A Schur complement for the three-state quantum Potts model on a tetrahedron

The bonds ⟨ij⟩ are 1–2, 1–3, 1–4, 2–3, 2–4, 3–4. Each site has one of three colours. A bond with equal colours has energy J, and each change of one site's colour has amplitude −h. Enclose the lowest eigenvalue E₀ for
  (a) J = 6; h = 1
  (b) J = −1; h = 1
  (c) J = 2; h = 1
  (d) J = −3; h = 2

Bounds, including intermediate ones, are rounded outwards (lower ones down, upper ones up). Percentages come from the rounded numbers as printed.

(a) No off-diagonal element is positive, so by Perron–Frobenius some ground state is nonnegative and has every symmetry. Up to the site permutations (1 2 3 4) and (1 2), and renaming the colours, the amplitudes (with their weights) are ψ₁ on AAAA (3), ψ₂ on AAAB (24), ψ₃ on AABB (18), ψ₄ on AABC (36). The weight w counts the configurations that share an amplitude. H is symmetric for the squared norm Σ wψ², and ⟨H⟩ = Σ wψ(Hψ)/Σ wψ². On the amplitudes, H acts as
  (Hψ)₁ = 36ψ₁ − 8ψ₂
  (Hψ)₂ = −ψ₁ + 17ψ₂ − 3ψ₃ − 3ψ₄
  (Hψ)₃ = −4ψ₂ + 12ψ₃ − 4ψ₄
  (Hψ)₄ = −2ψ₂ − 2ψ₃ + 2ψ₄

Single out ψ₄, which has the lowest diagonal entry. Call its index a, and write Hₐₖ for the coefficient of ψₖ in (Hψ)ₐ. The block Q of the other amplitudes has no positive off-diagonal element. So for any positive vector u, it exceeds the diagonal matrix of the ratios dₖ = (Qu)ₖ/uₖ by a sum of squares. Eliminating those amplitudes then proves H ≥ E, if E is below every dₖ and Σₖ HₐₖHₖₐ/(dₖ − E) ≤ Hₐₐ − E. With u = (1, …, 1) the ratios are 28, 13, 8, and E = 0.46 passes:
  6/(13 − 0.46) + 8/(8 − 0.46) ≤ 1.5395 ≤ 2 − 0.46 = 1.54.

With u = (1, 3, 5) the ratios are 12, 35/3, 48/5, and E = 0.57 passes:
  6/(35/3 − 0.57) + 8/(48/5 − 0.57) ≤ 1.4267 ≤ 2 − 0.57 = 1.43.

For an upper bound, ψ = (1, 3, 5, 11) has Hψ = (12, 2, 4, 6) and ⟨H⟩ = (36 + 144 + 360 + 2376)/(3 + 216 + 450 + 4356) = 972/1675 ≤ 0.5803. Second-order perturbation theory, Hₐₐ − Σₖ HₐₖHₖₐ/(Hₖₖ − Hₐₐ), gives 2 − 2/5 − 4/5 = 0.8, provably too high.

Hence 0.57 ≤ E₀ ≤ 0.5803, a gap of 0.19% of the trial energy's depth below the best unsymmetrized configuration (at 6). Numerically (uncertified) E₀ ≈ 0.5775, so the lower bound has 73% of the slack.

(b) Now
  (Hψ)₁ = −6ψ₁ − 8ψ₂
  (Hψ)₂ = −ψ₁ − 4ψ₂ − 3ψ₃ − 3ψ₄
  (Hψ)₃ = −4ψ₂ − 2ψ₃ − 4ψ₄
  (Hψ)₄ = −2ψ₂ − 2ψ₃ − 5ψ₄

Single out ψ₁. With u = (1, …, 1) the ratios are −10, −10, −9, and E = −11.52 passes:
  8/(−10 + 11.52) ≤ 5.2632 ≤ −6 + 11.52 = 5.52.

With u = (16, 13, 11) the ratios are −17/2, −134/13, −113/11, and E = −10.35 passes:
  8/(−17/2 + 10.35) ≤ 4.3244 ≤ −6 + 10.35 = 4.35.

For an upper bound, ψ = (11, 6, 5, 4) has Hψ = (−114, −62, −50, −42) and ⟨H⟩ = (−3762 − 8928 − 4500 − 6048)/(363 + 864 + 450 + 576) = −7746/751 ≤ −10.3142. Second-order perturbation theory gives −6 − 4 = −10, provably too high.

Hence −10.35 ≤ E₀ ≤ −10.3142, a gap of 0.83% of the trial energy's depth below the best unsymmetrized configuration (at −6). Numerically E₀ ≈ −10.3172, so the lower bound has 92% of the slack.

(c) Now
  (Hψ)₁ = 12ψ₁ − 8ψ₂
  (Hψ)₂ = −ψ₁ + 5ψ₂ − 3ψ₃ − 3ψ₄
  (Hψ)₃ = −4ψ₂ + 4ψ₃ − 4ψ₄
  (Hψ)₄ = −2ψ₂ − 2ψ₃ − 2ψ₄

Single out ψ₄. With u = (1, …, 1) the ratios are 4, 1, 0, and E = −4.74 passes:
  6/(1 + 4.74) + 8/(0 + 4.74) ≤ 2.7331 ≤ −2 + 4.74 = 2.74.

With u = (4, 7, 9) the ratios are −2, 4/7, 8/9, and E = −4.62 passes:
  6/(4/7 + 4.62) + 8/(8/9 + 4.62) ≤ 2.6080 ≤ −2 + 4.62 = 2.62.

For an upper bound, ψ = (2, 4, 5, 7) has Hψ = (−8, −18, −24, −32) and ⟨H⟩ = (−48 − 1728 − 2160 − 8064)/(12 + 384 + 450 + 1764) = −400/87 ≤ −4.5977. Second-order perturbation theory gives −2 − 6/7 − 4/3 ≈ −4.190, provably too high.

Hence −4.62 ≤ E₀ ≤ −4.5977, a gap of 0.34% of the trial energy's depth below the best unsymmetrized configuration (at 2). Numerically E₀ ≈ −4.5986, so the lower bound has 96% of the slack.

(d) Now
  (Hψ)₁ = −18ψ₁ − 16ψ₂
  (Hψ)₂ = −2ψ₁ − 11ψ₂ − 6ψ₃ − 6ψ₄
  (Hψ)₃ = −8ψ₂ − 6ψ₃ − 8ψ₄
  (Hψ)₄ = −4ψ₂ − 4ψ₃ − 11ψ₄

Single out ψ₁. With u = (1, …, 1) the ratios are −23, −22, −19, and E = −26.7 passes:
  32/(−23 + 26.7) ≤ 8.6487 ≤ −18 + 26.7 = 8.7.

With u = (5, 4, 3) the ratios are −97/5, −22, −23, and E = −24.4 passes:
  32/(−97/5 + 24.4) ≤ 6.4000 ≤ −18 + 24.4 = 6.4.

For an upper bound, ψ = (16, 6, 4, 3) has Hψ = (−384, −140, −96, −73) and ⟨H⟩ = (−18432 − 20160 − 6912 − 7884)/(768 + 864 + 288 + 324) = −4449/187 ≤ −23.7914. Second-order perturbation theory gives −18 − 32/7 ≈ −22.571, provably too high.

Hence −24.4 ≤ E₀ ≤ −23.7914, a gap of 11% of the trial energy's depth below the best unsymmetrized configuration (at −18). Numerically E₀ ≈ −23.7988, so the lower bound has 99% of the slack.